Building the Kantorovich potential of four electrons on 13 sites of a honeycomb lattice

A finite lattice model has four electrons, at most one per site. Along two unit vectors at 60°, the sites are A (3,0), B (2,1), C (5,1), D (2,2), E (3,2), F (1,3), G (3,3), H (4,3), J (1,4), K (2,4), L (4,4), M (0,5), P (1,6):

   A
  B     C
   D E
  F   G H
   J K   L
  M
     P

The Coulomb pair energy 120/r is rounded to w = 120, 69, 60, 45, 40, 35, 33, 28, 26, 23 at squared distances r² = 1, 3, 4, 7, 9, 12, 13, 19, 21, 28. The mean occupations are ρ = A 0.2, B 0.2, C 0.2, D 0.4, E 0.4, F 0.4, G 0.5, H 0.3, J 0.4, K 0.4, L 0.2, M 0.2, P 0.2. A plan is a mixture of configurations (lists of occupied sites) with these means, and V is the least mean repulsion of any plan. No quantum state with these occupations has less.

The pair energies are
    B  C   D   E   F   G   H   J   K   L   M  P
A 120 45  69  60  45  40  33  35  33  26  28 23
B     40 120  69  69  45  35  45  40  28  35 26
C         45  69  35  60  69  33  40  45  26 26
D            120 120  69  45  69  60  35  45 33
E                 69 120  69  60  69  45  40 35
F                     60  40 120  69  33  69 40
G                        120  69 120  69  45 45
H                             45  69 120  35 40
J                                120  40 120 60
K                                     60  69 69
L                                         33 45
M                                            69

Given any potential u on the sites, call a configuration's repulsion minus its sum of u its net energy. If c is the lowest of the 715 net energies, averaging gives V ≥ c + Σ u_i ρ_i. Start from the Hartree potential Σ_{j≠i} w_ij ρ_j, rounded: u = A 175, B 220, C 176, D 265, E 272, F 251, G 272, H 234, J 262, K 270, L 191, M 208, P 167. The lowest is BEHJ, with c = 323 − 220 − 272 − 234 − 262 = −665, so V ≥ −665 + 961.6 = 296.6.

If every lowest configuration has at most k electrons in a set S, but ρ(S) > k, raising u on S by δ gains δ(ρ(S) − k), until a fuller configuration ties. Each step scans many sets for an S with a large gain. It lists the configurations that are lowest, then one that ties with them soonest and its present net energy.
1. S = ACDEFGP has ρ = 2.3 but gets 1 from BEHJ. CDGM has 3 there, at 290 − 176 − 265 − 272 − 208 = −631, so δ = 34/2 = 17. Now u = (192, 220, 193, 282, 289, 268, 289, 234, 262, 270, 191, 208, 184), c = −682, V ≥ 318.7.
2. S = AJKLM has ρ = 1.4 but gets at most 1 from BEHJ, CDGM, EFHP. ADGM has 2 there, at 296 − 192 − 282 − 289 − 208 = −675, so δ = 7. Now u = (199, 220, 193, 282, 289, 268, 289, 234, 269, 277, 198, 215, 184), c = −689, V ≥ 321.5.
3. S = BDEGKP has ρ = 2.1 but gets at most 2 from ADGM, AEHJ, AEJL, AFHK, BEHJ, BEJL, CDGM. BEKM has 3 there, at 322 − 220 − 289 − 277 − 215 = −679, so δ = 10. Now u = (199, 230, 193, 292, 299, 268, 299, 234, 269, 287, 198, 215, 194), c = −709, V ≥ 322.5.
4. S = GHK has ρ = 1.2 but gets at most 1 from ADGM, BEHJ, BEJL, BEKM, CDGM, DGJP. DHKM has 2 there, at 323 − 292 − 234 − 287 − 215 = −705, so δ = 4. Now u = (199, 230, 193, 292, 299, 268, 303, 238, 269, 291, 198, 215, 194), c = −713, V ≥ 323.3.
5. S = FL has ρ = 0.6 but gets none from ADGM, BEHJ, BEKM, CDGM, DGJP, DHKM. AEFK has 1 there, at 345 − 199 − 299 − 268 − 291 = −712, so δ = 1. Now u = (199, 230, 193, 292, 299, 269, 303, 238, 269, 291, 199, 215, 194), c = −713, V ≥ 323.9.
6. S = FGH has ρ = 1.2 but gets at most 1 from ADGM, AEFK, BEHJ, BEKM, CDGM, DGJP, DGLM, DHKM, EFKL. AFGP has 2 there, at 253 − 199 − 269 − 303 − 194 = −712, so δ = 1. Now u = (199, 230, 193, 292, 299, 270, 304, 239, 269, 291, 199, 215, 194), c = −714, V ≥ 324.1.
7. S = ACGHJKL has ρ = 2.2 but gets 2 from ADGM, AEFK, AFGP, BEHJ, CDGM, DGJP, DGLM, DHKM, EFHK, EFKL. ADGJ has 3 there, at 351 − 199 − 292 − 304 − 269 = −713, so δ = 1. Now u = (200, 230, 194, 292, 299, 270, 305, 240, 270, 292, 200, 215, 194), c = −716, V ≥ 324.3.
8. S = BGK has ρ = 1.1 but gets 1 from ADGJ, ADGM, AEFK, AFGP, BEHJ, CDGJ, CDGM, DGJL, DGJP, DGLM, DHKM, EFHK, EFKL. BEKM has 2 there, at 322 − 230 − 299 − 292 − 215 = −714, so δ = 2. Now u = (200, 232, 194, 292, 299, 270, 307, 240, 270, 294, 200, 215, 194), c = −718, V ≥ 324.5.

The lowest configurations can now be mixed into ρ, and such a plan attains the bound:
probability | configuration | repulsion | sum of u
0.2 | AFGP | 45 + 40 + 23 + 60 + 40 + 45 = 253 | 971
0.2 | CDGJ | 45 + 60 + 33 + 69 + 69 + 69 = 345 | 1063
0.1 | BEHJ | 69 + 35 + 45 + 69 + 60 + 45 = 323 | 1041
0.1 | BEKM | 69 + 40 + 35 + 69 + 40 + 69 = 322 | 1040
0.1 | DGJL | 69 + 69 + 35 + 69 + 69 + 40 = 351 | 1069
0.1 | DHKM | 45 + 60 + 45 + 69 + 35 + 69 = 323 | 1041
0.1 | EFHK | 69 + 69 + 69 + 40 + 69 + 69 = 385 | 1103
0.1 | EFKL | 69 + 69 + 45 + 69 + 33 + 60 = 345 | 1063
Hence V = 0.2·253 + 0.2·345 + 0.1·323 + 0.1·322 + 0.1·351 + 0.1·323 + 0.1·385 + 0.1·345 = 324.5, which is 156.34 below the mean field, Σ_{i<j} w_ij ρ_i ρ_j = 480.84. Relative to that 156.34, the gap was 18% initially, 1.9% after step 2, 0.77% after step 4, 0.26% after step 6 and 0.13% after step 7.